Two coupled potential curves

(a) A particle on the line with two internal states has H = −d²/dx² + [[V₁, C], [C, V₂]] (ħ²/2m = 1), with V₁ = x² + x, V₂ = x² − 4x + 2 and C = 2x. Enclose its lowest energy E₀.
(b) As in (a), with V₁ = x² + 2x.

Bounds are rounded outwards (lower ones down, upper ones up). Gaps and percentages come from the rounded numbers as printed.

(a) Each channel obeys −d²/dx² ≥ W′ − W² with a W of its own. So with Uᵢ = Vᵢ + Wᵢ′ − Wᵢ², H ≥ E if U₁ > E and (U₁ − E)(U₂ − E) ≥ C² everywhere.

Take W₁ = W₂ = x/2 − 1, and E = −7/2. Then
  U₁ − E = 3x²/4 + 2x + 3 = (3/4)(x + 4/3)² + 5/3
  U₂ − E = 3x²/4 − 3x + 5
  (U₁ − E)(U₂ − E) − C² = 9x⁴/16 − 3x³/4 − 4x² + x + 15 = (9/16)(x² − 2x/3 − 21/5)² + (19/40)(x − 43/19)² + 20099/7600
so E₀ ≥ −7/2 = −3.5.

Take W₁ = x/4 − 1/2 and W₂ = 7x/8 − 2, and E = −37/12. Then
  U₁ − E = 15x²/16 + 5x/4 + 37/12 = (15/16)(x + 2/3)² + 8/3
  U₂ − E = 15x²/64 − x/2 + 47/24
  (U₁ − E)(U₂ − E) − C² = 225x⁴/1024 − 45x³/256 − 529x²/256 + 29x/32 + 1739/288 = (225/1024)(x² − 2x/5 − 24/5)² + (1/128)(x + 4)² + 245/288
so E₀ ≥ −37/12 > −3.084.

Upper bound. Put exp(−a(x − bᵢ)²/2) in channel i, with overlap exp(−a(b₁ − b₂)²/4). For a = 1, b₁ = 7/3 and b₂ = 7/3, the channels' energies are 1/2 + 1/2 + 70/9 = 79/9 and 1/2 + 1/2 − 17/9 = −8/9, and their coupling is 14/3. So E₀ ≤ 71/18 − √((29/6)² + 196/9) = 71/18 − 5√65/6 < −2.774.

So −3.084 ≤ E₀ ≤ −2.774, a gap of 31% of the height above the lower adiabatic curve's minimum (0.996). Numerically (uncertified) E₀ ≈ −2.7783. On the same scale the lower bounds −3.500 and −3.084 miss it by 72% and 31%, and the upper by 0.43%.

(b) Take W₁ = W₂ = x/4 − 1/2, and E = −10/3. Then
  U₁ − E = 15x²/16 + 9x/4 + 10/3 = (15/16)(x + 6/5)² + 119/60
  U₂ − E = 15x²/16 − 15x/4 + 16/3
  (U₁ − E)(U₂ − E) − C² = 225x⁴/256 − 45x³/32 − 69x²/16 − x/2 + 160/9 = (225/256)(x² − 4x/5 − 10/3)² + (63/64)(x − 166/63)² + 1583/1344
so E₀ ≥ −10/3 > −3.334.

Take W₁ = x/4 − 1/4 and W₂ = 3x/4 − 7/4, and E = −23/8. Then
  U₁ − E = 15x²/16 + 17x/8 + 49/16 = (15/16)(x + 17/15)² + 223/120
  U₂ − E = 7x²/16 − 11x/8 + 41/16
  (U₁ − E)(U₂ − E) − C² = 105x⁴/256 − 23x³/64 − 407x²/128 + 79x/64 + 2009/256 = (105/256)(x² − 46x/105 − 4)² + (169/21056)(x − 329/26)² + 1337x²/90240
so E₀ ≥ −23/8 = −2.875.

For a = 1, b₁ = 7/3 and b₂ = 7/3, the channels' energies are 1/2 + 1/2 + 91/9 = 100/9 and 1/2 + 1/2 − 17/9 = −8/9, and their coupling is 14/3. So E₀ ≤ 46/9 − √(6² + 196/9) = 46/9 − 2√130/3 < −2.490.

So −2.875 ≤ E₀ ≤ −2.490, a gap of 39% of the height above the lower adiabatic curve's minimum (0.997). Numerically (uncertified) E₀ ≈ −2.4945. On the same scale the lower bounds −3.334 and −2.875 miss it by 84% and 38%, and the upper by 0.45%.